An image state outside a dielectric

The image charge is 0.5, and its plane lies β = 0.25 behind the wall, so v = 0.125/(z + 0.25). In atomic units H = −½ d²/dz² + V on the continuum z > 0, with a hard wall at 0 and V = −v. Enclose E, the second level.

Bounds are rounded outwards (lower ones down, upper ones up), and coefficients so as to lower each tangent and raise the parabola. Gaps and percentages come from the printed numbers.

Near 0, v ≈ 0.5 − 2z, and far out v ≈ 0.125/z − 0.03125/z². Since V ≥ −0.125/z, the Coulomb level with one node, n = 2, gives E ≥ −0.125²/(2·2²) = −1/512. V is convex in 1/z, so it lies above its tangent at z = 33, −0.000029 − 0.1232/z. Hence E ≥ −0.000029 − 0.1232²/(2·2²) ≥ −0.001927. V is concave in z², so it lies below the parabola −0.001887 + 0.00000006409z² that touches at z = 99. Its frequency is ω = √0.00000012818, so E ≤ −0.001887 + 3.5ω ≤ −0.000633.

Some values, each from the unrounded v:
z | z·v | V | tangent | parabola
2 | 0.111 | −0.0556 | −0.0616 | −0.00189
5 | 0.119 | −0.0238 | −0.0247 | −0.00189
10 | 0.122 | −0.0122 | −0.0123 | −0.00188
30 | 0.124 | −0.00413 | −0.00414 | −0.00183
40 | 0.124 | −0.00311 | −0.00311 | −0.00178
50 | 0.124 | −0.00249 | −0.00249 | −0.00173
80 | 0.125 | −0.00156 | −0.00157 | −0.00148
100 | 0.125 | −0.00125 | −0.00126 | −0.00125
300 | 0.125 | −4.16e-4 | −4.40e-4 | 0.00388

Temple's E ≥ ⟨H⟩ − variance/(ρ − ⟨H⟩) needs a floor ρ under all but two levels. The tangent at z = 74, with n = 3, gives −0.000006 − 0.1242²/(2·3²) ≥ −0.000863. That is used as ρ.

Lehmann's and Ritz's bounds from z (1 + αz)exp(−αz), with a geometric sequence of α chosen afresh in each row. The moments (uncertified) are Ritz's, and the variance is that of the mixture with the highest Temple bound. Gaps are relative to the binding at the best upper bound.
functions | first α | ratio | ⟨z⟩ | ⟨v⟩ | variance | lower | upper | gap/binding | seconds, given the α
2 | 0.039 | 1.2 | 92.6 | 0.00163 | 3.9e-7 | −0.00213 | −0.00129 | 0.45 | 0.02
3 | 0.028 | 2 | 51.8 | 0.00328 | 2.6e-7 | −0.00201 | −0.00179 | 0.12 | 0.02
4 | 0.05 | 3 | 50.4 | 0.00376 | 6.6e-8 | −0.001914 | −0.001846 | 0.037 | 0.02
6 | 0.05 | 2 | 53.4 | 0.00347 | 2.9e-8 | −0.001871 | −0.001846 | 0.013 | 0.03
9 | 0.03 | 2 | 49.8 | 0.00370 | 6.2e-8 | −0.0018579 | −0.0018520 | 0.0032 | 0.04
13 | 0.04 | 1.5 | 50.3 | 0.00363 | 9.6e-11 | −0.001855610 | −0.001855591 | 1.0e-5 | 0.05
18 | 0.06 | 1.3 | 50.3 | 0.00363 | 2.0e-12 | −0.0018555976 | −0.0018555956 | 1.1e-6 | 0.06

So −0.0018555976 ≤ E ≤ −0.0018555956. Half of the variance comes from z < 29 with two functions, and from z < 0.33 with 18. Relative to the binding energy, the earlier lower bounds fall short of the best upper one by 5.3% (Coulomb) and 3.8% (tangent). The state is bound by about 50.5 meV, 2.7 nm above the wall on average.

Some low levels:
level | tangent | parabola | lower | upper
1 | −0.00738 | −0.00336 | −0.0070628 | −0.0070627
2 | −0.001927 | −0.000633 | −0.0018556 | −0.0018555
3 | −0.000863 | −0.000257 | −0.0008392 | −0.0008385
4 | −0.0004871 | −0.0001386 | −0.0004766 | −0.0004758
The first two levels' upper bounds give binding energies in the ratio 3.8, against 4 for 1/z.